Sums of squares for a spin-½ chain of period two with ZIZ, XZX, YY and ZZ terms

Each cell n ∈ ℤ has two spins ½, with Pauli matrices (Xₙ, Yₙ, Zₙ) and (X′ₙ, Y′ₙ, Z′ₙ), and

H = Σₙ [Z′ₙZ′ₙ₊₁ − 0.5 XₙZ′ₙXₙ₊₁ + 0.5 (YₙY′ₙ + ZₙZ′ₙ)].

Bound the ground-state energy per cell, e, by writing H as a constant plus squares.

Bounds are rounded outwards (lower ones down, upper ones up), but values after ≈ are rounded to the nearest. Gaps come from the printed numbers.

Term by term, e ≥ −2.5. Anticommuting terms do better: (−0.5X₁Z′₁X₂ + 0.5Z₁Z′₁)² = 0.5 and (Z′₁Z′₂ + 0.5Y₁Y′₁)² = 1.25, so e ≥ −√0.5 − √1.25 ≥ −1.826.

A square A†A has a nonnegative mean, and a Pauli string's lies in [−1, 1]. Write ≃ for equality once summed over translates.
A = 7 + 3Y₂Y′₂ + 6Z′₁Z′₂ has A†A = 94 + 42Y₂Y′₂ + 84Z′₁Z′₂ ≃ 94 + 42Y₁Y′₁ + 84Z′₁Z′₂.
B = 4 + 3Z₂Z′₂ − iY₁X₂ − 3X₂Z′₂X₃ has B†B = 35 + 24Z₂Z′₂ − 24X₂Z′₂X₃ + 6Y₁Y₂Z′₂ ≃ 35 + 24Z₁Z′₁ − 24X₁Z′₁X₂ + 6Y₁Y₂Z′₂.
C = 2 + Z₂Z′₂ + iY₁X₂ − 2X₁Z′₁X₂ has C†C = 10 + 4Z₁Z′₁ + 4Z₂Z′₂ − 8X₁Z′₁X₂ − 2Y₁Y₂Z′₂ ≃ 10 + 8Z₁Z′₁ − 8X₁Z′₁X₂ − 2Y₁Y₂Z′₂.
The summand of H is then ≃ (1/84) A†A + (1/96) B†B + (1/32) C†C − 1207/672, so e ≥ −1207/672 ≈ −1.7961.

Matrix-product states of bond dimension χ give e ≤ −1.688 (χ = 2) and −1.692 (χ = 4 to 32). From its unrounded means, the best has ⟨A†A⟩ = 4.84, ⟨B†B⟩ = 3.25 and ⟨C†C⟩ = 0.38. With their weights these contribute 0.058 + 0.034 + 0.012 = 0.104, which up to rounding is its excess over −1207/672. The best product state found has −1.6250, which puts the correlation energy at about 0.0670. Gaps to −1.692 below are fractions of that.

A semidefinite program finds the best squares built from all strings, of limited length, in a window of sites (ordered 1, 1′, 2, …), with leftover terms of H bounded by their size:

most factors | most sites spanned | window | strings | e ≥ | gap | time
1 | 1 | 4 | 13 | −2.5 | 12× | 0.02 s
1 | 1 | 12 | 37 | −2.5 | 12× | 0.02 s
2 | 2 | 4 | 40 | −1.801 | 163% | 0.02 s
2 | 2 | 10 | 112 | −1.740 | 72% | 0.09 s
2 | 3 | 6 | 100 | −1.735 | 64% | 0.07 s
3 | 3 | 4 | 112 | −1.801 | 163% | 0.05 s
3 | 3 | 6 | 208 | −1.728 | 54% | 0.3 s
2 | 3 | 10 | 184 | −1.720 | 42% | 0.3 s
3 | 3 | 8 | 304 | −1.712 | 30% | 2 s
3 | 4 | 6 | 397 | −1.726 | 51% | 0.7 s
4 | 4 | 6 | 640 | −1.726 | 51% | 2 s

So −1.712 ≤ e ≤ −1.692. The lower bound comes from the row (3, 3, 8), by a separate certificate that is not printed. The row (2, 3, 10) falls from −1.720 to −1.726 when the squares may not use Xₙ anywhere, −1.725 without Z′ₙ, −1.724 without XₙZ′ₙ, −1.723 without YₙZ′ₙ, −1.722 without X′ₙ, −1.721 without Z′ₙZ′ₙ₊₁, −1.721 without Z′ₙXₙ₊₁ and −1.721 without Z′ₙZₙ₊₁. Other strings, which it uses no more than these, were not tested.

uncertified mean | best row's optimum | trial state
Z′ₙZ′ₙ₊₁ | −0.942 | −0.947
XₙZ′ₙXₙ₊₁ | 0.616 | 0.581
YₙY′ₙ | −0.246 | −0.228
ZₙZ′ₙ | −0.679 | −0.682
YₙYₙ₊₁Z′ₙ₊₁ | −0.272 | −0.241